An electron and a repulsive charge in a disc with a magnetic field: local-energy bounds

In effective atomic units, H = ½(−i∇ + A)² + 1/r acts in the 2D continuum region r < 2, with ψ = 0 at r = 2. The vector potential A_φ = r describes a uniform field B = 2. States go as e^(imφ). Bound E, the lowest level with m = −1, from both sides. Levels are counted within that sector.

Bounds, including intermediate ones, are rounded outwards (lower ones down, upper ones up). Gaps and shortfalls come from the printed numbers.

Here ½(m/r + A_φ)² = 0.5/r² − 1 + ½r². Since 1/r − 1 + ½r² ≥ 0.5, and the lowest level without it is at least 1.835, E ≥ 2.335.

Put r = 2x and write the radial function as r f(x). On 0 < x < 1,
  Hf = [−x f″ − 3f′ + (4 − 8x + 16x³)f]/(8x).
The boundary condition is f(1) = 0. If f > 0 inside, E lies between the extremes of the local energy e = Hf/f (Barta). For e to stay finite, f needs f′(0) = (4/3)f(0) (the cusp) and f″(1) = −3f′(1).

For f = a₀ + a₁x + a₂x² + a₃x³ that means 4a₀ − 3a₁ = 0, a₀ + a₁ + a₂ + a₃ = 0 and 3a₁ + 8a₂ + 15a₃ = 0, so f = 21 + 28x − 93x² + 44x³ = (1 − x)(21 + 49x − 44x²). Then e = (86 − 71x + 86x² + 98x³ − 88x⁴)/(21 + 49x − 44x²), which is least near x = 0.42 and greatest at x = 1, so 2.24 ≤ E ≤ 111/26.

Degree 5 allows:
  f = (1 − x)(6 + 14x − 7x² − 19x³ + 12x⁴) = 6 + 8x − 21x² − 12x³ + 31x⁴ − 12x⁵,
  f′ = 8 − 42x − 36x² + 124x³ − 60x⁴,
  f″ = −42 − 72x + 372x² − 240x³,
  8x·Hf = 152x + 32x² − 528x³ + 768x⁴ − 632x⁵ − 96x⁶ + 496x⁷ − 192x⁸,
  e = (19 + 23x − 43x² + 53x³ − 26x⁴ − 38x⁵ + 24x⁶)/(6 + 14x − 7x² − 19x³ + 12x⁴).
Expand both polynomials in x^j(1 − x)^(6 − j):
j | numerator | denominator | ratio
0 | 19 | 6 | 3.17
1 | 137 | 50 | 2.74
2 | 357 | 153 | 2.33
3 | 491 | 213 | 2.31
4 | 390 | 143 | 2.73
5 | 126 | 45 | 2.80
6 | 12 | 6 | 2.00
The denominators are positive, so f has no other zero and e is a weighted mean of the ratios. Rows 6 and 0 prove 2.00 ≤ E ≤ 3.17.

The next level in the sector is Δ ≈ 4.59 higher. Polynomials fitted to flatten e about a numerical solution's energy, checked exactly, give:
degree | lower | upper | gap/Δ | seconds
5 | 2.37 | 2.69 | 0.070 | 0.009
7 | 2.506 | 2.537 | 0.0068 | 0.01
9 | 2.5210 | 2.5227 | 3.7e-4 | 0.02
11 | 2.521830 | 2.521889 | 1.3e-5 | 0.02
14 | 2.521859264 | 2.521859327 | 1.4e-8 | 0.03

At E ≈ 2.522 the eigenfunction's series begins 1 + 1.33x − 2.86x² − 3.27x³ + 3.47x⁴ + 3.64x⁵, and f/6 begins 1 + 1.33x − 3.5x² − 2x³ + 5.17x⁴ − 2x⁵. The printed f of degree 5 has ⟨r⟩ ≈ 1.109, against 1.109 for the eigenfunction (both uncertified). Its bounds are 0.25 Δ apart, while its mean energy is only 2.5e-5 Δ above E (from unrounded values). The comparison bound falls short of the best upper bound by 0.041 Δ (potential's minimum).

The sector's lowest level of H + g/r is concave in g, with slope ⟨1/r⟩. Local-energy bounds put it above 2.62274 at g = 0.1, above 2.42029 at g = −0.1 and below 2.52186 at g = 0. The two chords give 1.0088 ≤ ⟨1/r⟩ ≤ 1.0157.